Density-matrix bounds for 1-azabutadiene (H₂CCHCHNH) as it twists about C2–C3, (4e, 4o)

The model geometry is planar Cs, with these bond lengths in Å: C1–C2 1.33; C2–C3 1.46; C3–N 1.26; C1–H1 1.08; C1–H2 1.08; C2–H3 1.08; C3–H4 1.09; N–H5 1.02. Angles: C3–C2–C1 123°, N–C3–C2 128°, H3–C2–C1 121°, H1–C1–C2 122°, H2–C1–C2 121°, H4–C3–C2 116°, H5–N–C3 114°. Dihedrals: N–C3–C2–C1 180°, C3–C2–C1–H1 180°, H5–N–C3–C2 0°. From there the two halves turn rigidly about C2–C3, until the dihedral C1–C2–C3–N is θ = 0°, 30°, 60°, 90°, 120°, 150° and 180°. At each point H is the Coulomb Hamiltonian of 4 electrons in the 4 natural orbitals of a singlet CASSCF/6-31G solution, with 13 inner orbitals kept full. This finite model is defined by its integrals in double precision, and its lower bounds say nothing about the continuum.

Orbitals at 180° (main atomic weights):
1: π(C–C, C–N); C3 2p 32%, C2 2p 30%, N 2p 20%
2: π(C1–C2, C3–N); N 2p 35%, C1 2p 31%, C2 2p 19%
3: π*(C1–C2, C3–N); C1 2p 34%, N 2p 28%, C3 2p 21%
4: π*(C–C, C–N); C3 2p 33%, C2 2p 32%, C1 2p 17%

E(θ) is H's lowest singlet eigenvalue, in millihartree (mEh) from −170.842 hartree. The correlation energy will mean its depth below the restricted Hartree–Fock solution of H that is reached from Φ, the closed-shell determinant of these orbitals with most weight in that state. How do the lower bounds hold up along this path, and do MP2 or coupled cluster fall below them?

Energy bounds are rounded outwards (lower ones down, upper ones up), and MP2, CCSD and CCSD(T) energies towards E. The bounds' gaps, and the percentages that follow, come from the printed numbers, and are rounded up where marked ≤.

⟨H⟩ is linear in the one- and two-electron density matrices (the moments), so its minimum under conditions that every state obeys is a lower bound, here certified in interval arithmetic. The minimizing moments are called the optimum. With annihilators a, occupations n = a†a and their total N, ⟨B†B⟩ ≥ 0 for any linear combination B of monomials aa (D), a†a† (Q) or a†a (G). For aaa (T1) or a†aa (T2), the three-electron terms cancel in ⟨B†B + BB†⟩ ≥ 0. The moments are spin-invariant, and obey the sum rules ⟨X(N − 4)⟩ = ⟨XS_z⟩ = 0 for X = 1 or a†a.

Full CI gives the trial state Ψ, which is numerically exact, so the gaps below are the lower bounds' own slack.
θ | natural occupations | weight of Φ | correlation energy | E ≤
0° | 1.93 1.88 0.13 0.07 | 0.90 | 66.7 | −61.342
30° | 1.92 1.89 0.12 0.07 | 0.91 | 66.1 | −61.881
60° | 1.92 1.90 0.10 0.08 | 0.91 | 66.1 | −60.070
90° | 1.91 1.91 0.09 0.09 | 0.91 | 67.0 | −57.634
120° | 1.91 1.90 0.11 0.08 | 0.91 | 66.7 | −58.712
150° | 1.92 1.89 0.12 0.07 | 0.91 | 66.0 | −63.313
180° | 1.93 1.88 0.13 0.07 | 0.91 | 65.8 | −66.109

Lower bounds, with each gap as a share of the correlation energy:
θ | DQ | DQG | DQG+T1 | DQG+T1+T2
0° | −89.5 (42%) | −62.636 (1.9%) | −61.363 (0.031%) | −61.343 (≤ 0.0015%)
30° | −88.9 (41%) | −62.918 (1.6%) | −61.898 (0.026%) | −61.882 (≤ 0.0016%)
60° | −84.0 (36%) | −60.447 (0.57%) | −60.082 (0.018%) | −60.071 (≤ 0.0016%)
90° | −77.7 (30%) | −57.688 (0.081%) | −57.656 (0.033%) | −57.637 (0.0045%)
120° | −76.43 (27%) | −58.973 (0.39%) | −58.717 (0.0075%) | −58.713 (≤ 0.0015%)
150° | −81.24 (27%) | −64.168 (1.3%) | −63.321 (0.012%) | −63.314 (≤ 0.0016%)
180° | −84.83 (28%) | −67.267 (1.8%) | −66.119 (0.015%) | −66.110 (≤ 0.0016%)
mean seconds | 0.03 | 0.05 | 0.07 | 0.2

Next is the DQG optimum, uncertified. An eigenvalue is the least value of a condition's mean square over B with coefficients of norm 1 (– if above −10⁻⁵).
θ | DQG gap | largest difference from Ψ's occupations | T1 eigenvalue | T2 eigenvalue | gap closed by T1
0° | 1.294 | 0.0037 | −0.0068 | −0.012 | 98%
30° | 1.037 | 0.0031 | −0.0063 | −0.011 | 98%
60° | 0.377 | 0.0012 | −0.0030 | −0.0053 | 97%
90° | 0.054 | 0.0002 | −0.00021 | −0.00037 | 59%
120° | 0.261 | 0.0009 | −0.0020 | −0.0035 | 98%
150° | 0.855 | 0.0027 | −0.0052 | −0.0087 | 99.1%
180° | 1.158 | 0.0037 | −0.0061 | −0.010 | 99.1%

At 0°, where the DQG gap is largest in mEh, Ψ has the leading weights |2200⟩ 0.904, |1111⟩ 0.040, |2020⟩ 0.033 (digits are occupations of that point's natural orbitals, in order). The DQG optimum violates T1, for example on orbitals 1 [π(C–C, C–N)], 2 [π(C1–C2, C3–N)] and 4 [π*(C–C, C–N)]. Take B₁ = a₄↑a₂↑a₁↓ and B₂ = a₄↓a₂↑a₁↑ (braces are anticommutators).
rounded mean of | Ψ | DQG
{B₁†, B₁} = n₁↓n₂↑n₄↑ + (1−n₁↓)(1−n₂↑)(1−n₄↑) = 1 − n₁↓ − n₂↑ − n₄↑ + n₁↓n₂↑ + n₁↓n₄↑ + n₂↑n₄↑ | 0.015 | 0.005
{B₂†, B₂} = n₁↑n₂↑n₄↓ + (1−n₁↑)(1−n₂↑)(1−n₄↓) | 0.001 | 0.001
{B₁†, B₂} = [n₂↑ + (1−n₂↑)]a†₁↓a†₄↑a₄↓a₁↑ = a†₁↓a†₄↑a₄↓a₁↑ | 0.004 | 0.007
For B = B₁ − B₂, the last column gives ⟨B†B + BB†⟩ = 0.005 + 0.001 − 2×0.007 = −0.008, against 0.008 in Ψ. Alone, this 2×2 block gives E ≥ −62.117, closing 40% of the gap.

At 90°, Ψ has the leading weights |2200⟩ 0.909, |1111⟩ 0.030, |2002⟩ 0.011. The DQG optimum violates T1, for example on orbitals 1, 2 [π(C1–C2, C3–N)], 3 [π*(C3–N)] and 4 [π*(C1–C2)]. Take B₁ = a₄↓a₄↑a₁↑, B₂ = a₄↑a₃↓a₁↑ and B₃ = a₄↑a₃↓a₂↑.
rounded mean of | Ψ | DQG
{B₁†, B₁} = n₁↑n₄↑n₄↓ + (1−n₁↑)(1−n₄↑)(1−n₄↓) = 1 − n₁↑ − n₄↑ − n₄↓ + n₁↑n₄↑ + n₁↑n₄↓ + n₄↑n₄↓ | 0.02993 | 0.03112
{B₂†, B₂} = n₁↑n₃↓n₄↑ + (1−n₁↑)(1−n₃↓)(1−n₄↑) | 0.01591 | 0.01660
{B₃†, B₃} = n₂↑n₃↓n₄↑ + (1−n₂↑)(1−n₃↓)(1−n₄↑) | 0.01364 | 0.01328
{B₁†, B₂} = −[n₁↑n₄↑ − (1−n₁↑)(1−n₄↑)]a†₄↓a₃↓ = (1 − n₁↑ − n₄↑)a†₄↓a₃↓ | 0.01004 | 0.01057
{B₁†, B₃} = −[n₄↑ + (1−n₄↑)]a†₁↑a†₄↓a₃↓a₂↑ = −a†₁↑a†₄↓a₃↓a₂↑ | −0.01797 | −0.01816
{B₂†, B₃} = [n₃↓n₄↑ − (1−n₃↓)(1−n₄↑)]a†₁↑a₂↑ = −(1 − n₃↓ − n₄↑)a†₁↑a₂↑ | −0.00005 | −0.00004
For B = 3B₁ − 2B₂ + 4B₃, the last column gives ⟨B†B + BB†⟩ = 9×0.03112 + 4×0.01660 + 16×0.01328 − 12×0.01057 − 24×0.01816 + 16×0.00004 = −0.00308, against 0.00029 in Ψ. Alone, this 3×3 block gains next to nothing.

At 180°, Ψ has the leading weights |2200⟩ 0.906, |1111⟩ 0.039, |2020⟩ 0.034. The DQG optimum violates T1, for example on orbitals 1 [π(C–C, C–N)], 2 [π(C1–C2, C3–N)] and 4 [π*(C–C, C–N)]. Take B₁ = a₄↑a₂↑a₁↓ and B₂ = a₄↓a₂↑a₁↑.
rounded mean of | Ψ | DQG
{B₁†, B₁} = n₁↓n₂↑n₄↑ + (1−n₁↓)(1−n₂↑)(1−n₄↑) = 1 − n₁↓ − n₂↑ − n₄↑ + n₁↓n₂↑ + n₁↓n₄↑ + n₂↑n₄↑ | 0.0151 | 0.0056
{B₂†, B₂} = n₁↑n₂↑n₄↓ + (1−n₁↑)(1−n₂↑)(1−n₄↓) | 0.0009 | 0.0006
{B₁†, B₂} = [n₂↑ + (1−n₂↑)]a†₁↓a†₄↑a₄↓a₁↑ = a†₁↓a†₄↑a₄↓a₁↑ | 0.0036 | 0.0063
In the last column the cross term's size exceeds the Cauchy–Schwarz limit √(0.0056×0.0006) = 0.0018. For B = B₁ − B₂, ⟨B†B + BB†⟩ = 0.0056 + 0.0006 − 2×0.0063 = −0.0064, against 0.0088 in Ψ. Alone, this 2×2 block gives E ≥ −66.918, closing 30% of the gap.

MP2, CCSD (iterated from the CISD amplitudes) and CCSD(T) are floating-point values for the same H, on the restricted Hartree–Fock solution that Φ relaxes to.
θ | HOMO–LUMO gap (hartree) | MP2 | CCSD | CCSD(T)
0° | 0.51 | −30.2 | −61.14 | −61.293
30° | 0.53 | −31.1 | −61.67 | −61.816
60° | 0.57 | −29.3 | −59.942 | −60.021
90° | 0.61 | −26.4 | −57.625 | −57.630
120° | 0.56 | −27.4 | −58.602 | −58.671
150° | 0.53 | −32.3 | −63.11 | −63.252
180° | 0.51 | −35.1 | −65.911 | −66.065
All the values shown lie above the upper bounds, and so above E.

One point's lower bound and another's upper bound enclose E(90°) − E(180°), which the trial energies put at 8.475.
conditions | at least | at most | width over that
DQG | −57.688 − (−66.109) = 8.421 | −57.634 − (−67.267) = 9.633 | 14%
DQG+T1 | −57.656 − (−66.109) = 8.453 | −57.634 − (−66.119) = 8.485 | 0.38%
DQG+T1+T2 | −57.637 − (−66.109) = 8.472 | −57.634 − (−66.110) = 8.476 | 0.047%
DQG proves that 180° is the lowest of these points in this orbital space, whereas DQ cannot rule out 0°, 30°, 60°, 90°, 120° or 150°.